The transverse-field Ising model on a doubly bridged pair of tetrahedra, at Γ = 2

With Pauli matrices on 8 sites, H = C − Γ Σ Xᵢ and C = Σ J ZᵢZⱼ over 14 bonds:
J = −1 on 1–2, 1–3, 1–4, 2–3, 2–4, 3–4, 3–6, 4–5, 5–6, 5–7, 5–8, 6–7, 6–8, 7–8
Bound the lowest energy E₀.

Bounds are rounded outwards (lower ones down, upper ones up), and the values g(b) are rounded down before they are summed. Errors come from the printed bounds.

C is least, −14, in 2 configurations, such as all up. So −14 − 8×2 = −30 ≤ E₀ ≤ −16, the energy with every X = 1. Give each site half of its bonds' energy, of size at most ½Σ|J|. Xᵢ anticommutes with that, so E₀ ≥ −4×√(2² + 1.5²) − 4×√(2² + 2²) ≥ −21.314.

No off-diagonal element is positive, so E₀ ≥ min Hψ/ψ over configurations, for any ψ > 0 (Barta). Take ψ = r^(C/2) with r = 0.759. If flipping site i raises C by 2bᵢ, then Hψ/ψ = Σ g(bᵢ) with g(b) = −b/2 − 2×0.759ᵇ, which is at least −2.664 at b = 4, −2.375 at 3, −2.153 at 2, −2.018 at 1, −2 at 0, −2.136 at −1, −2.472 at −2, −3.075 at −3, −4.027 at −4. The worst configuration at each value of C:
C | configurations | down spins of the worst | Hψ/ψ
−14 | 2 | {} | 4g(4) + 4g(3) ≥ −20.156
−10 | 2 | {1,2,3,4} | 4g(3) + 4g(2) ≥ −18.112
−8 | 8 | {1} | 2g(4) + 2g(3) + 2g(2) + g(1) + g(−3) ≥ −19.477
−6 | 20 | {3} | g(4) + 2g(3) + 2g(2) + 2g(1) + g(−4) ≥ −19.783
−4 | 24 | {1,3} | g(4) + 2g(3) + g(2) + g(0) + 2g(−1) + g(−2) ≥ −18.311
−2 | 20 | {1,7} | 4g(2) + 2g(1) + 2g(−3) ≥ −18.798
0 | 56 | {1,5} | 2g(2) + 3g(1) + g(0) + g(−3) + g(−4) ≥ −19.462
2 | 74 | {3,5} | 4g(1) + 2g(0) + 2g(−4) ≥ −20.126
4 | 40 | {1,3,5} | 2g(1) + g(0) + 2g(−1) + 2g(−2) + g(−4) ≥ −19.279
6 | 10 | {1,2,5,6} | 4g(−1) + 4g(−2) ≥ −18.432
So Barta's bound is E₀ ≥ −20.156.

The eigenvector certifies −19.08088 ≤ E₀ ≤ −19.08087. It has mean X ≈ 0.69, and weight ≈ 0.36 on the 2 minima of C. Optimized Barta and Rayleigh bounds, with sizes counted after symmetry, and errors from that upper end relative to the 3.08087 that it gains below −16:
  log ψ ∝ C (1 parameter): −20.144 (35%) and −18.905 (5.7%)
  a weight per bond (4 parameters): −19.778 (23%) and −18.915 (5.4%)
  + ZᵢZⱼ at distance 2 (6 parameters): −19.611 (17%) and −19.045 (1.2%)
  + all ZᵢZⱼ (7 parameters): −19.542 (15%) and −19.055 (0.84%)
  + any function of each bᵢ (10 parameters): −19.212 (4.3%) and −19.0757 (0.17%)
Minimizing ⟨H⟩ subject only to ⟨O†O⟩ ≥ 0 needs no enumeration. It gives −19.477 (13%; 23 moments) with O spanned by 1 and single Paulis, −19.477 (13%; 46 moments) with bond ZZ too and −19.101 (0.65%; 223 moments, 0.3 s) with all bond strings.

The two simple lower bounds at other fields, each retuned:
Γ | anticommutation ≥ | r | Barta ≥ | E₀ ≤
0.25 | −14.15 | 0.43 | −14.12 | −14.07
1 | −16.16 | 0.626 | −15.60 | −15.17
3 | −27.84 | 0.8305 | −26.59 | −25.65
10 | −81.24 | 0.949 | −80.64 | −80.38